Anticommuting sets for the transverse-field Ising model on an infinite decorated chain of three sites per cell

Each site has a spin ½ with Pauli matrices X, Y, Z, and a string is a product of these. H is the sum of h over all shifts of the site numbers by multiples of 3. Enclose the ground-state energy per cell, e₀, for
  (a) h = −Z₁Z₂ − 2Z₁Z₃ − 2Z₂Z₅ − 2Z₃Z₅ − X₁ − X₂ − X₃
  (b) h = 4Z₁Z₂ + 4Z₁Z₃ + 4Z₂Z₅ + 4Z₃Z₅ − 5X₁ − 5X₂ − 5X₃
  (c) h = 3Z₁Z₂ + Z₁Z₃ + 3Z₂Z₅ + 2Z₃Z₅ − X₁ − 5X₂ − X₃

Bounds are rounded outwards (lower ones down, upper ones up). Percentages come from the rounded numbers as printed.

(a) Giving each term its own lowest eigenvalue, e₀ ≥ −10. After averaging the state over shifts, a string and its shifts have the same mean. These terms anticommute:
  Z₁Z₂ with X₁, X₂
  Z₁Z₃ with X₁, X₃
  Z₂Z₅ with X₂, X₅
  Z₃Z₅ with X₃, X₅
A sum Σ aP of mutually anticommuting strings squares to Σ a², so it is at least −√(Σ a²). Splitting the terms into such groups,
  −X₁ − 2Z₁Z₃ ≥ −√(1 + 4) = −√5
  −X₂ − 2Z₂Z₅ ≥ −√(1 + 4) = −√5
  −X₃ − 2Z₃Z₅ ≥ −√(1 + 4) = −√5
  −Z₁Z₂ ≥ −1
and e₀ ≥ −1 − 3√5 ≥ −7.7083.

Putting a = ⟨P⟩ gives Σ⟨P⟩² ≤ 1 on any such set. These inequalities can be added with weights, even where the sets overlap. The weighted sets
  2 × {Z₁Z₂, X₁}
  1 × {Z₁Z₂, X₂}
  5 × {Z₁Z₃, X₁}
  1 × {Z₁Z₃, X₃}
  6 × {Z₂Z₅, X₂}
  6 × {Z₃Z₅, X₃}
add up to 3⟨Z₁Z₂⟩² + 6⟨Z₁Z₃⟩² + 6⟨Z₂Z₅⟩² + 6⟨Z₃Z₅⟩² + 7⟨X₁⟩² + 7⟨X₂⟩² + 7⟨X₃⟩² ≤ 21. By Cauchy–Schwarz, with each squared coupling divided by its coefficient in that sum,
  ⟨h⟩² ≤ 21·(1/3 + 4/6 + 4/6 + 4/6 + 1/7 + 1/7 + 1/7) = 58,
so e₀ ≥ −√58 ≥ −7.6158.

For an upper bound, take these blocks side by side (unnormalized, with Z = 1 on ↑), repeated every three sites:
  6|↑⟩ + |↓⟩ on site 1, with ⟨X₁⟩ = 12/37, ⟨Z₁⟩ = 35/37
  7|↑↑⟩ + |↑↓⟩ + |↓↑⟩ on sites 3 and 5, with ⟨X₃⟩ = ⟨X₅⟩ = 14/51, ⟨Z₃⟩ = ⟨Z₅⟩ = 49/51, ⟨Z₃Z₅⟩ = 47/51
A term's mean is the product of its parts' means in the blocks. This gives ⟨h⟩ = −(35/37)·(49/51) − 2·(35/37)·(49/51) − 2·(49/51)·(49/51) − 2·(47/51) − 12/37 − 14/51 − 14/51 ≤ −7.2892.

Hence −7.6158 ≤ e₀ ≤ −7.2892, a gap of 4.5% of the trial energy's depth below the spectrum's mean (at 0). A ring of 12 sites gives −7.366 (uncertified).

(b) Term by term, e₀ ≥ −31. Grouping the terms,
  −5X₁ + 4Z₁Z₂ ≥ −√(25 + 16) = −√41
  −5X₂ + 4Z₂Z₅ ≥ −√(25 + 16) = −√41
  −5X₃ + 4Z₁Z₃ ≥ −√(25 + 16) = −√41
  4Z₃Z₅ ≥ −4
and e₀ ≥ −4 − 3√41 ≥ −23.2094.

The weighted sets
  2 × {Z₁Z₂, X₁}
  1 × {Z₁Z₂, X₂}
  2 × {Z₁Z₃, X₁}
  1 × {Z₁Z₃, X₃}
  3 × {Z₂Z₅, X₂}
  3 × {Z₃Z₅, X₃}
add up to 3⟨Z₁Z₂⟩² + 3⟨Z₁Z₃⟩² + 3⟨Z₂Z₅⟩² + 3⟨Z₃Z₅⟩² + 4⟨X₁⟩² + 4⟨X₂⟩² + 4⟨X₃⟩² ≤ 12. By Cauchy–Schwarz,
  ⟨h⟩² ≤ 12·(16/3 + 16/3 + 16/3 + 16/3 + 25/4 + 25/4 + 25/4) = 481,
so e₀ ≥ −√481 ≥ −21.9318.

For an upper bound, take these blocks side by side, repeated every six sites:
  2|↑↑⟩ + 6|↑↓⟩ + |↓↑⟩ + 2|↓↓⟩ on sites 1 and 3, with ⟨X₁⟩ = ⟨X₃⟩ = 28/45, ⟨Z₁⟩ = 7/9, ⟨Z₃⟩ = −7/9, ⟨Z₁Z₃⟩ = −29/45
  2|↑↑⟩ + |↑↓⟩ + 6|↓↑⟩ + 2|↓↓⟩ on sites 4 and 6, with ⟨X₄⟩ = ⟨X₆⟩ = 28/45, ⟨Z₄⟩ = −7/9, ⟨Z₆⟩ = 7/9, ⟨Z₄Z₆⟩ = −29/45
  |↑↑⟩ + 6|↑↓⟩ + |↓↓⟩ on sites 5 and 8, with ⟨X₅⟩ = ⟨X₈⟩ = 6/19, ⟨Z₅⟩ = 18/19, ⟨Z₈⟩ = −18/19, ⟨Z₅Z₈⟩ = −17/19
The terms of h and of its shift by 3 give e₀ ≤ [4·(7/9)·(−18/19) + 4·(−29/45) + 4·(−18/19)·(18/19) + 4·(−7/9)·(18/19) − 5·(28/45) − 5·(6/19) − 5·(28/45) + 4·(−7/9)·(18/19) + 4·(−29/45) + 4·(−17/19) + 4·(7/9)·(−18/19) − 5·(28/45) − 5·(6/19) − 5·(28/45)]/2 ≤ −19.8581.

Hence −21.9318 ≤ e₀ ≤ −19.8581, a gap of 10% of the trial energy's depth below the spectrum's mean (at 0). A ring of 12 sites gives −19.976.

(c) Term by term, e₀ ≥ −16. Grouping the terms,
  −X₁ + 3Z₁Z₂ ≥ −√(1 + 9) = −√10
  −5X₂ + 3Z₂Z₅ ≥ −√(25 + 9) = −√34
  −X₃ + 2Z₃Z₅ ≥ −√(1 + 4) = −√5
  Z₁Z₃ ≥ −1
and e₀ ≥ −1 − √5 − √10 − √34 ≥ −12.2293.

The weighted sets
  1 × {Z₁Z₂, X₁}
  8 × {Z₁Z₂, X₂}
  3 × {Z₁Z₃, X₁}
  9 × {Z₂Z₅, X₂}
  4 × {Z₃Z₅, X₃}
  2 × {Z₃Z₅, X₅}
add up to 9⟨Z₁Z₂⟩² + 3⟨Z₁Z₃⟩² + 9⟨Z₂Z₅⟩² + 6⟨Z₃Z₅⟩² + 4⟨X₁⟩² + 19⟨X₂⟩² + 4⟨X₃⟩² ≤ 27. By Cauchy–Schwarz,
  ⟨h⟩² ≤ 27·(9/9 + 1/3 + 9/9 + 4/6 + 1/4 + 25/19 + 1/4) = 4941/38,
so e₀ ≥ −11.4030.

For an upper bound, take these blocks side by side, repeated every six sites:
  |↑↑⟩ + 6|↑↓⟩ + |↓↓⟩ on sites 1 and 3, with ⟨X₁⟩ = ⟨X₃⟩ = 6/19, ⟨Z₁⟩ = 18/19, ⟨Z₃⟩ = −18/19, ⟨Z₁Z₃⟩ = −17/19
  |↑↑⟩ + 6|↓↑⟩ + |↓↓⟩ on sites 4 and 6, with ⟨X₄⟩ = ⟨X₆⟩ = 6/19, ⟨Z₄⟩ = −18/19, ⟨Z₆⟩ = 18/19, ⟨Z₄Z₆⟩ = −17/19
  |↑↑⟩ + 5|↑↓⟩ + |↓↓⟩ on sites 5 and 8, with ⟨X₅⟩ = ⟨X₈⟩ = 10/27, ⟨Z₅⟩ = 25/27, ⟨Z₈⟩ = −25/27, ⟨Z₅Z₈⟩ = −23/27
The terms of h and of its shift by 3 give e₀ ≤ [3·(18/19)·(−25/27) − 17/19 + 3·(−25/27)·(25/27) + 2·(−18/19)·(25/27) − 6/19 − 5·(10/27) − 6/19 + 3·(−18/19)·(25/27) − 17/19 + 3·(−23/27) + 2·(18/19)·(−25/27) − 6/19 − 5·(10/27) − 6/19]/2 ≤ −10.3279.

Hence −11.4030 ≤ e₀ ≤ −10.3279, a gap of 10% of the trial energy's depth below the spectrum's mean (at 0). A ring of 12 sites gives −10.442.